Combining N-representability conditions on a budget: one N=O bond and two lone pairs of nitroxyl with its O–N–H angle at 155°

Nitroxyl (HNO, SMILES N=O), with its O–N–H angle set to 155°. It lies in the xy plane. Bond lengths in Å: N–O 1.20. We keep 8 electrons in 6 delocalized RHF/6-31G orbitals, named by their main parts, and freeze the other 8. Filled in the mean field: 1 = σ(N–O) + s(O), 2 = σ(N–O) − s(O), 3 = πz(N–O), 4 = p(O). Empty: 5 = πz*(N–O), 6 = σ*(N–O).

H = Σ h_pq E_pq + ½ Σ (pq|rs)(E_pq E_rs − δ_qr E_ps), where E_pq = a_p†a_q + b_p†b_q, and a and b annihilate up and down electrons. Our bounds are for this finite model, defined by these rounded integrals, with h_pq = h_qp, (pq|rs) = (qp|rs) = (rs|pq) and all others zero. Repulsion integrals under 5 were replaced by their mean field. All energies are in millihartree.
h11 = −5970, h22 = −5120, h33 = −4502, h44 = −5104, h55 = −4042, h66 = −4249, h12 = 43, h14 = 31, h16 = 670, h24 = 32, h26 = 296, h35 = 814
(11|11) = 811, (11|22) = 658, (11|33) = 624, (11|44) = 710, (11|55) = 601, (11|66) = 765, (22|22) = 753, (22|33) = 562, (22|44) = 690, (22|55) = 545, (22|66) = 641, (33|33) = 566, (33|44) = 571, (33|55) = 565, (33|66) = 605, (44|44) = 809, (44|55) = 529, (44|66) = 642, (55|55) = 614, (55|66) = 627, (66|66) = 793
(12|12) = 119, (13|13) = 92, (14|14) = 115, (15|15) = 47, (16|16) = 146, (23|23) = 41, (24|24) = 66, (25|25) = 46, (26|26) = 115, (34|34) = 24, (35|35) = 191, (36|36) = 31, (45|45) = 18, (46|46) = 35, (56|56) = 43
(11|12) = 61, (11|14) = −6, (11|16) = −116, (11|24) = −7, (11|35) = −100, (22|12) = −67, (22|16) = −56, (22|24) = −10, (22|26) = −88, (22|35) = −139, (33|12) = 13, (33|14) = −5, (33|16) = −56, (33|26) = 5, (33|35) = −59, (44|12) = −69, (44|14) = −15, (44|16) = −149, (44|24) = −7, (44|26) = −83, (44|35) = −179, (55|12) = 39, (55|16) = −10, (55|26) = 43, (55|35) = 15, (66|12) = 86, (66|16) = −60, (66|24) = −5, (66|26) = 36, (66|35) = −30
(12|16) = 35, (12|26) = 90, (12|35) = 95, (12|46) = 6, (13|15) = −40, (13|23) = −17, (13|25) = 51, (13|36) = −12, (13|56) = 48, (14|24) = −58, (14|26) = 7, (14|35) = 5, (14|46) = −46, (15|23) = 34, (15|25) = −20, (15|36) = 29, (15|56) = −6, (16|24) = 7, (16|26) = 75, (16|35) = 114, (23|25) = −23, (23|36) = 12, (23|56) = 11, (24|35) = 6, (24|46) = 6, (25|36) = 8, (25|56) = 22, (26|35) = 105, (34|45) = −20

What is the best lower bound on the energy E of the lowest singlet that we can find, if the conditions that we add to P, Q and G may cost 600 in all? The variational 2-RDM (two-electron reduced density matrix) lower bound, or bootstrap, is a semidefinite program. Its unknowns are the one- and two-body moments (expectation values), and it minimizes ⟨H⟩ under conditions that the true state meets. The moments that it finds, the minimizer, need not be those of any state. They can be taken real, and averaged over spin rotations and the changes of orbitals' signs that leave H unchanged. We start with the sum rules ⟨N⟩ = 8, ⟨E_pq N⟩ = 8⟨E_pq⟩ and ⟨S²⟩ = 0, and with ⟨O†O⟩ ≥ 0 for every O that removes two electrons (the P condition), adds two (Q) or moves one (G).

For orbital 1, say, n1 = E11, m1 = 2 − n1, S1 is its spin, and z1, s1 and d1 project on zero, single and double occupation. A configuration lists the number of electrons in each orbital. The upper bound comes from a trial state, here the lowest singlet eigenvector, at −24198.490. Its main configurations, with their weights rounded down, are 222200 93.5%, 220220 4.1%, 211211 0.78%, 121211 0.51%, 221210 0.21%, 202202 0.18%. Numbers are computed in floating point unless they are called proved. Proved bounds are rounded outwards. Unproved energies and gains can be off by 1 in their last digit, as we round them so that they add up. Working uses the printed numbers, an expectation value given without working uses the unrounded moments, and a 0 may be a small number rounded.

P, Q and G give −24202.099, which leaves a gap of 3.609. We show a few of the moments, rounded, in units of 10⁻⁴. We mostly pick ones that differ a lot from the trial state's, or that a test below depends on.
moment | meaning | trial state | minimizer
m3 | holes in πz(N–O) | 1010 | 1077
n5 | electrons in πz*(N–O) | 1033 | 1113
z4 | p(O) empty | 5 | 9
m3n5 | holes in πz(N–O) times electrons in πz*(N–O) | 1862 | 2030
S4·S5 | spin correlation of p(O) and πz*(N–O) | 0 | −6
E53² | a pair from πz(N–O) to πz*(N–O) | −3998 | −4152
E61² | a pair from orbital 1 to σ*(N–O) | −784 | −935
Against the trial state, the minimizer changes the terms of H that move no electrons by +5.65. Among the others, it saves most on moving a pair from πz(N–O) to πz*(N–O) (−2.93), then a pair from orbital 1 to σ*(N–O) (−2.20), then two electrons from orbital 2 and πz(N–O) to πz*(N–O) and σ*(N–O) (−1.94).

Erdahl's T1 condition is ⟨O†O + OO†⟩ ≥ 0 for any sum O of products of three annihilators. The three-body terms cancel. T2 is like T1, but for products of a creator followed by two annihilators. The negative eigenvalues of the whole T1 matrix, over spin orbitals, add up to −195 in those units, with most weight on products of the orbitals 356 (13%), 235 (9%), 156 (9%) and 256 (7%). Those of T2 add up to −1732, led by 5†35 (5%), 3†35 (5%), 5†36 (4%) and 5†56 (3%).

To find the numbered tests, we scan thousands of simple inequalities at the minimizer, and pick a few that it breaks, favouring short ones with a large estimated gain.

(1) W = 3 S4·S5 + 2 S3·S4 vanishes unless p(O) has an unpaired electron. If only orbital 5 has one too, W ≥ −9/4, and if only 3 has, W ≥ −3/2. If both have, W is 5/4 in the quartet and −5/4 ± ½√7 in the doublets. So, rounding down, W ≥ −(21/8) s4.
⟨(21/8) s4 + 3 S4·S5 + 2 S3·S4⟩ = (21/8)(4) + 3(−6) + 2(−2) = −11.5, which is impossible. The trial state gives 0.1.

(2) An odd number of electrons in πz*(N–O) leaves a net spin. With Y = n5 − 1 and T = 2 S4 + S5, Y + 2Tz is odd, so its square is at least 1, and averaging over rotations gives 3Y² + 4T² ≥ 3.
⟨Y²⟩ = ⟨1 − n5 + 2 d5⟩ = 10000 − 1113 + 2(490) = 9867
⟨T²⟩ = ⟨3 s4 + ¾ s5 + 4 S4·S5⟩ = 3(4) + ¾(133) + 4(−6) ≈ 88
⟨3Y² + 4T² − 3⟩ = 3(9867) + 4(88) − 30000 = −47, which is impossible. The trial state gives 0.6.

T2′ extends T2 by letting each of its two squares add its own single annihilators, on any of the same orbitals, to O. Braces limit O to some orbitals. Three sets in braces give the orbitals for each of O's three factors. Doublet or quartet limits O to that spin. We can ask that a few orbitals have a positive reduced density matrix, with only the electron numbers and spins that the other orbitals can complete. Its higher moments are new unknowns, shared with any other condition on those orbitals.
A condition's cost is its number of Lagrange multipliers: one for an equation or inequality, and r(r + 1)/2 for each spin block with r rows, which makes 2034 for P, Q and G. Its least eigenvalue is that of its matrix at the current minimizer, in the moments' units, with a row for each distinct product of operators. Its gain is the rise in the bound when we add it and solve again. A density matrix has a row for each allowed state. Higher moments are chosen to make the least eigenvalue as large as possible, even where kept conditions share them.
These are the candidates, each tried on its own. Some come from the tests. The others are of types drawn at random, with any orbitals picked from many choices for a large estimated gain, at this minimizer or at the one with another candidate added.
condition | cost | least eigenvalue | gain
(a) (1) alone | 1 | – | 0.049
(b) (2) for every choice of orbitals | 30 | – | 0.023
(c) T2′ on {4,5} | 81 | −2.0 | 0.022
(d) density matrix of {1,2,6} | 91 | −0.66 | 0.417
(e) quartet T2 on {1,2,5,6} | 300 | −6.3 | 0.362
(f) T1 on {3,6}{3,5,6}{1,2,5,6} | 328 | −16 | 0.205
(g) T2′ on {3,5}†{2,6}{1,2,6} | 372 | −9.9 | 0.202
(h) T2 on {3,5}†{3,5}{1,2,6} | 378 | −23 | 0.543

Do the gains add? We try some pairs.
conditions | cost | sum of their gains | gain together
(a) and (b) | 31 | 0.072 | 0.049
(a) and (c) | 82 | 0.071 | 0.049
(a) and (e) | 301 | 0.411 | 0.408
(b) and (d) | 121 | 0.440 | 0.450
(b) and (h) | 408 | 0.566 | 0.566
(c) and (e) | 381 | 0.384 | 0.381
(d) and (e) | 391 | 0.779 | 0.574
(d) and (h) | 469 | 0.960 | 0.993
(e) and (f) | 628 | 0.567 | 0.694
(e) and (g) | 672 | 0.564 | 0.565
(e) and (h) | 678 | 0.905 | 0.968
(g) and (h) | 750 | 0.745 | 0.794
Of these pairs, (d) and (e) overlap most, by 0.205. (e) and (f) help each other most, by 0.127.

These are all the combinations that fit the budget and leave no room for another candidate.
conditions | cost | sum of their gains | gain together
(a), (b), (c), (d) and (e) | 503 | 0.873 | 0.632
(a), (b), (c), (d) and (f) | 531 | 0.716 | 0.773
(a), (b), (c), (d) and (g) | 575 | 0.713 | 0.660
(a), (b), (c), (d) and (h) | 581 | 1.054 | 1.137
We keep (a), (b), (c), (d) and (h). Adding up the separate gains would have made the same choice.

The gap is now 2.472. What is still wrong with the minimizer?
moment | meaning | trial state | minimizer
m4 | holes in p(O) | 10 | 47
m4n5 | holes in p(O) times electrons in πz*(N–O) | 8 | 68
S4·S5 | spin correlation of p(O) and πz*(N–O) | 0 | −17
E53² | a pair from πz(N–O) to πz*(N–O) | −3998 | −4069
E62E53 | electrons from orbital 2 to σ*(N–O) and from πz(N–O) to πz*(N–O) | −1695 | −1802
Against the trial state, the minimizer changes the terms of H that move no electrons by +4.72. Among the others, it saves most on moving two electrons from orbital 2 and πz(N–O) to πz*(N–O) and σ*(N–O) (−2.19), then a pair from πz(N–O) to πz*(N–O) (−1.35), then two electrons from orbital 1 and πz(N–O) to πz*(N–O) and σ*(N–O) (−1.19).

The negative eigenvalues of T1 add up to −103, led by 456 (16%), 156 (15%), 356 (12%) and 256 (7%). Those of T2 add up to −1083, led by 3†35 (5%), 5†35 (4%), 6†56 (4%) and 6†36 (4%).

Leaving out each addition in turn would lose 0.104, 0.000, 0.000, 0.498 and 0.651. So T2′ on {4,5}, for one, could now be dropped. For comparison, P, Q and G would leave 1.930 with all of T1 at a cost of 2695, or 0.087 with all of T2′ at a cost of 30201.

For the conditions that we kept, the Lagrange multipliers write H as a constant plus terms with nonnegative expectation values (a sum-of-squares certificate, too long to print). Rounding them and the trial state, checking in exact arithmetic and rounding the result outwards proves −24200.962 ≤ E ≤ −24198.489.
Evaluating the certificate in the trial state shows where the remaining gap is, rounded so as to add up: 0.113 in P, 0.450 in Q, 1.512 in G, 0.001 in (1), 0.225 in the density matrix of {1,2,6} and 0.171 in T2 on {3,5}†{3,5}{1,2,6}. The other conditions have under 0.001 each.